The fourth electron miniband of a nonpolar ZnO/MgZnO superlattice with eight layers in 8.7 nm

At zero in-plane momentum, an electron's envelope u(z) has H = −(d/dz) p (d/dz) + V, with p = (38.1/m) meV nm² for a relative mass m. These model layers repeat without end:

layer | material | d (nm) | V (meV) | m
1 | Mg0.3Zn0.7O | 0.5 | 420 | 0.3
2 | ZnO | 1.5 | 0 | 0.24
3 | Mg0.1Zn0.9O | 0.8 | 140 | 0.26
4 | Mg0.3Zn0.7O | 0.5 | 420 | 0.3
5 | ZnO | 1.5 | 0 | 0.24
6 | Mg0.3Zn0.7O | 1.2 | 420 | 0.3
7 | ZnO | 1.5 | 0 | 0.24
8 | Mg0.1Zn0.9O | 1.2 | 140 | 0.26

Enclose miniband 4 for all Bloch vectors, in meV.

All bounds are rounded outwards (lower ones down, upper ones up). Widths, gaps and percentages come from the printed bounds.

A free (Neumann) cut lets u jump, so it can only lower the levels. A hard (Dirichlet) one forces u = 0, and can only raise them. Neither leaves any dependence on the Bloch vector. Cutting all eight interfaces leaves boxes with levels V + p(jπ/d)², from j = 0 if free and j = 1 if hard. Here p ≈ 127.00, 158.75, 146.54, 127.00, 158.75, 127.00, 158.75, 146.54 and pπ²/d² ≈ 5013.8, 696.36, 2259.8, 5013.8, 696.36, 870.44, 696.36, 1004.4. Rounded outwards, the free levels start 0, 0, 0, 140, 140 and the hard ones 697, 697, 697, 1145, 1291.

Cutting through the middles of layers 1, 4 and 6 leaves three wells.

between layers | lowest free levels ≥ | lowest hard levels ≤
1 and 4 | 93.4, 382.5 | 217.3, 815.0
4 and 6 | 117.7, 539.9 | 287.5, 1152.0
6 and 1 | 114.1, 335.4, 679.7 | 162.8, 566.1, 1149.2

Sorted, these put miniband 4 in [335.4, 566.1] and miniband 5 above 382.5, which doesn't separate them.

Each level is certified by a count. A layer's solution with end values u and w gives ⟨H − E⟩ = a(u² + w²) − 2buw, where q = √(|E − V|/p), a = pq cot qd and b = pq/sin qd (hyperbolic if E < V). Adding these forms gives an exact Schur complement, a cyclic matrix in which neighbouring interfaces couple by −b (the last by +b if u is antiperiodic). So the levels below E number Σ ⌊qd/π⌋, over layers with E > V, plus that matrix's negative pivots (Wittrick–Williams).

By Floquet theory the bottom of miniband 4 is the fourth antiperiodic level. At E = 387.7, with p and q unrounded in the later columns:

layer | E − V | q | qd | a | b
1 | −32.3 | 0.5043 | 0.252 | 259.361 | 251.328
2 | 387.7 | 1.5628 | 2.344 | −242.174 | 346.692
3 | 247.7 | 1.3001 | 1.040 | 111.805 | 220.903
4 | −32.3 | 0.5043 | 0.252 | 259.361 | 251.328
5 | 387.7 | 1.5628 | 2.344 | −242.174 | 346.692
6 | −32.3 | 0.5043 | 0.605 | 118.448 | 99.639
7 | 387.7 | 1.5628 | 2.344 | −242.174 | 346.692
8 | 247.7 | 1.3001 | 1.560 | 2.027 | 190.530

From the interface before layer 1, the diagonal is 261.388, 17.187, −130.369, 371.166, 17.187, −123.726, −123.726, −240.147 and the corner entry 190.530. These rounded entries have pivots 261, −224, 405, 251, −235, 388, −149, 1.3, of the same signs as the exact ones, so the count is 0 + 3 = 3 and the bottom is above 387.7.

The top of miniband 4 is the fourth periodic level. At E = 427.7:

layer | E − V | q | qd | a | b
1 | 7.7 | 0.2462 | 0.123 | 252.715 | 254.643
2 | 427.7 | 1.6414 | 2.462 | −322.554 | 414.654
3 | 287.7 | 1.4012 | 1.121 | 99.147 | 228.011
4 | 7.7 | 0.2462 | 0.123 | 252.715 | 254.643
5 | 427.7 | 1.6414 | 2.462 | −322.554 | 414.654
6 | 7.7 | 0.2462 | 0.295 | 102.735 | 107.389
7 | 427.7 | 1.6414 | 2.462 | −322.554 | 414.654
8 | 287.7 | 1.4012 | 1.681 | −22.806 | 206.590

From the interface before layer 1, the diagonal is 229.909, −69.839, −223.407, 351.862, −69.839, −219.819, −219.819, −345.360 and the corner entry −206.590. These rounded entries have pivots 230, −352, 265, 156, −486, 134, −306, −1.8, of the same signs as the exact ones, so the count is 0 + 4 = 4 and the top is below 427.7.

Bisecting on the same count gives the levels for each choice of cut:

cut at | bottom ≥ | top ≤ | excess over the last row's width | time
every interface | 140 | 1145 | 2421% | –
every barrier | 335.4 | 566.1 | 479% | 0.6 s
middle of layer 1 only | 359 | 489 | 226% | 0.1 s on average
middle of layer 2 only | 214 | 438 | 462% | –
middle of layer 3 only | 387.7 | 456.5 | 73% | –
middle of layer 4 only | 370.8 | 429.9 | 48% | –
middle of layer 5 only | 216 | 511 | 640% | –
middle of layer 6 only | 381.9 | 433.9 | 30% | –
middle of layer 7 only | 224 | 512 | 623% | –
middle of layer 8 only | 348 | 496 | 271% | –
no cut | 387.77 | 427.63 | – | 0.1 s

The free cut in layer 1 loses about 29 at the bottom. Adding γu² just after it and subtracting γu² just before it changes nothing in the uncut crystal, but makes the bound 379.38 at γ = −45, 387.77 at γ = −89 and 353.94 at γ = −180 meV nm. These γ are chosen from the uncut crystal's edge state, as about half, once and twice its p(du/dz)/u ≈ −89.3 there.

With no cut, the bottom is also at most 387.78 and the top at least 427.62, so the width lies in [39.84, 39.86]. Miniband 3 ends in [214.53, 214.54], so the gap below lies in [173.23, 173.25]. Miniband 5 starts in [511.69, 511.70], so the gap above lies in [84.06, 84.08].